Two protons and five neutrons in the 0g9/2 shell with a schematic force: bounds on the lowest I = 17/2, T = 3/2 level

Two protons and five neutrons occupy one j = 9/2 orbit, a finite basis of 20 states. In MeV,
H = −2 n₀ − 2 n₁ − n₂ + n₄ + n₅ − n₆ + 2 n₇ + 2 n₈ + 3 n₉,
where n_J counts the pairs of angular momentum J = 0, …, 9 (isospin 1 for even J, 0 for odd). Bound E, the lowest of the 49 levels with total spin I = 17/2 and isospin T = 3/2.

Bounds are rounded outwards (lower ones down, upper ones up), and the certificate's collected terms down. Gaps and percentages come from the printed numbers.

⟨H⟩ depends only on the mean n_J ≥ 0, so minimizing it under any conditions that every state obeys bounds E from below. There are 7·6/2 = 21 pairs, so E ≥ 21·(−2) = −42. Written as a sum over pairs, T² fixes Y = n₀ + n₂ + n₄ + n₆ + n₈ at T(T + 1)/2 + 3·7·5/8 = 15. Likewise I² fixes X = 2 n₁ + 6 n₂ + 12 n₃ + 20 n₄ + 30 n₅ + 42 n₆ + 56 n₇ + 72 n₈ + 90 n₉ at I(I + 1) + 7·5·j(j + 1) = 323/4 + 3465/4 = 947. These sum rules give −9.68, at n₁ = 223/88, n₆ = 15 and n₉ = 305/88.

The square of the rank-k multipole operator (k = 2, …, 9) can't be negative. Recoupled into pairs, it is G_k = 7 + 2 Σ R_k(J) n_J ≥ 0, with R_k(J) = −10(−1)^J{9/2 9/2 J; 9/2 9/2 k} (a 6j symbol). The isovector one (k ≥ 1) is G′_k = 21 + 2 (Σ_(J even) − 3 Σ_(J odd)) R_k(J) n_J ≥ 0. The SO(5) quasi-spin Casimir gives n₀ = [(7 − v)(19 − v)/4 + t(t + 1) − 15/4]/10 at seniority v and reduced isospin t. State counting allows (v, t) = (3, 3/2), (3, 1/2), (5, 5/2), (5, 3/2), (5, 1/2) and (7, 3/2), with n₀ = 8/5, 13/10, 6/5, 7/10, 2/5 and 0, so n₀ ≤ 8/5.

Of these 18 inequalities the minimum violates three. Each step imposes the violated one that raises the bound most. Bounds come from the unrounded minima.
1. G₆ = 7 + (858 n₀ + 130 n₁ − 416 n₂ − 160 n₃ + 328 n₄ + 104 n₅ − 365 n₆ + 247 n₇ − 75 n₈ + 9 n₉)/429 is −4.92 there. Imposing G₆ ≥ 0 gives E ≥ −7.16, at n₀ ≈ 1.81, n₁ ≈ 1.67, n₆ ≈ 13.19 and n₉ ≈ 4.33. In its place, G′₂ (which was −18) would give −7.23 and G₇ (which was −0.96) would give −8.31.
2. G₇ = 7 − (43758 n₀ − 5746 n₁ − 21216 n₂ + 11424 n₃ + 11288 n₄ − 19176 n₅ + 12597 n₆ − 4603 n₇ + 927 n₈ − 81 n₉)/21879 is −3.76 there. Imposing G₇ ≥ 0 gives E ≥ −3.97, at n₀ ≈ 0.804, n₁ ≈ 3.36, n₆ ≈ 10.65, n₈ ≈ 3.54 and n₉ ≈ 2.64. In its place, G′₂ (which was −11) would give −5.92, n₀ ≤ 8/5 would give −6.49 and G₅ (which was −0.77) would give −6.76.
3. G′₂ = 21 + (66 n₀ − 174 n₁ + 43 n₂ − 69 n₃ + n₄ + 57 n₅ − 32 n₆ + 96 n₇ − 12 n₈ − 108 n₉)/33 is −15.4 there. Imposing G′₂ ≥ 0 gives E ≥ −3.06, at n₀ ≈ 0.64994, n₁ ≈ 2.2833, n₆ ≈ 11.5832, n₇ ≈ 2.2876, n₈ ≈ 2.7669 and n₉ ≈ 1.4291. In its place, G₅ (which was −1.3) would give −3.60.
4. G₂ = 7 + (66 n₀ + 58 n₁ + 43 n₂ + 23 n₃ + n₄ − 19 n₅ − 32 n₆ − 32 n₇ − 12 n₈ + 36 n₉)/33 is −0.585 there. Imposing G₂ ≥ 0 gives E ≥ −2.95, at n₀ ≈ 0.7182, n₁ ≈ 2.186, n₂ ≈ 0.1406, n₆ ≈ 11.513, n₇ ≈ 2.185, n₈ ≈ 2.629 and n₉ ≈ 1.629.
Now all 18 hold. For a certificate, subtract the conditions with rounded multipliers, collect terms, and give all 21 pairs the lowest coefficient:
H ≥ H − 0.697 G₆ − 0.987 G₇ − 0.136 G′₂ − 0.184 G₂ − 0.141 (Y − 15) − 0.0603 (X − 947)
≥ 43.2871 − 2.2010 n₀ − 2.1974 n₁ − 2.2010 n₂ + 0.2078 n₃ − 0.3804 n₄ − 1.9721 n₅ − 2.2021 n₆ − 2.2030 n₇ − 2.2026 n₈ − 2.2010 n₉
≥ 43.2871 − 21·2.2030 ≥ −2.98. The unrounded certificate, which isn't printed, proves the stronger −2.95.
Leaving out one group at a time, the linear program falls to −6.60 without the even-rank G_k, to −5.92 without the odd-rank G_k and to −3.60 without the G′_k, and can spare seniority.

Trial states in this sector bound E from above. One of greatest G₂, with n_J ≈ 0.82, 0.65, 2.88, 0.90, 3.05, 0.64, 2.62, 0.61, 5.62, 3.21, gives E ≤ 17.32. The best I = 17/2, T = 3/2 vector in 297 determinants (20 ms), with n_J ≈ 0.80, 0.50, 1.64, 0.33, 1.69, 1.22, 7.35, 1.63, 3.51, 2.33, gives E ≤ 8.57. The best vector's excess of 11.55 MeV over −2.98 comes from the certificate's terms (multiplier times value in the unrounded state), led by 1.8226·1.69 for n₄ (27%), 0.987·3.12 for G₇ (27%), 0.697·2.75 for G₆ (17%), 0.136·12.3 for G′₂ (14%) and 2.4108·0.329 for n₃ (7%).

For O of the form a†a†a† (T1) or a†a†a (T2), the three-body terms of O†O + OO† ≥ 0 cancel, which leaves 49 matrix conditions on the n_J, of size ≤ 10. Step 4 violates 16, above all T2 at rank 5/2 and isospin 1/2. That one implies 44 n₀ − 40 n₁ + 24 n₂ − 30 n₃ + 50 n₄ + 100 n₅ − 25 n₆ + 74 n₇ − n₈ − 23 n₉ ≥ 0, where step 4 has −219, and this cut alone gives −1.15. With all 49, a minimum (uncertified) has n_J ≈ 1.24, 0.68, 1.42, 0.00, 0.85, 0.75, 9.06, 2.04, 2.43, 2.53.
conditions | E ≥ | gap | time
sum rules | −9.68 | 200% | <1 ms
linear program | −2.95 | 126% | 2 ms
+ T1 | −2.87 | 125% | 20 ms
+ T2 | 3.82 | 52% | 80 ms
Gaps to the upper bound are shares of the 9.13 MeV of binding below 17.70, the mean energy of all T = 3/2 states. So 3.82 ≤ E ≤ 8.57 MeV, with the lower bound from the T2 row, whose own certificate isn't printed.

Adding ⟨H⟩ ≤ 8.57 and extremizing each n_J encloses its mean in the true lowest state.
J | linear program | + T1, T2
0 | 0.00 to 1.60 | 0.00 to 1.60
1 | 0.00 to 3.15 | 0.00 to 2.19
2 | 0.00 to 5.06 | 0.39 to 3.02
3 | 0.00 to 4.53 | 0.00 to 1.79
4 | 0.00 to 4.79 | 0.25 to 3.23
5 | 0.00 to 4.50 | 0.00 to 2.46
6 | 4.46 to 12.03 | 5.48 to 9.42
7 | 0.00 to 5.40 | 0.21 to 3.70
8 | 0.00 to 8.48 | 1.68 to 5.91
9 | 0.00 to 4.46 | 0.77 to 3.55
An average state of this isospin has n₆ = 13/3, so the lowest one has at least 1.2 times as many J = 6 pairs.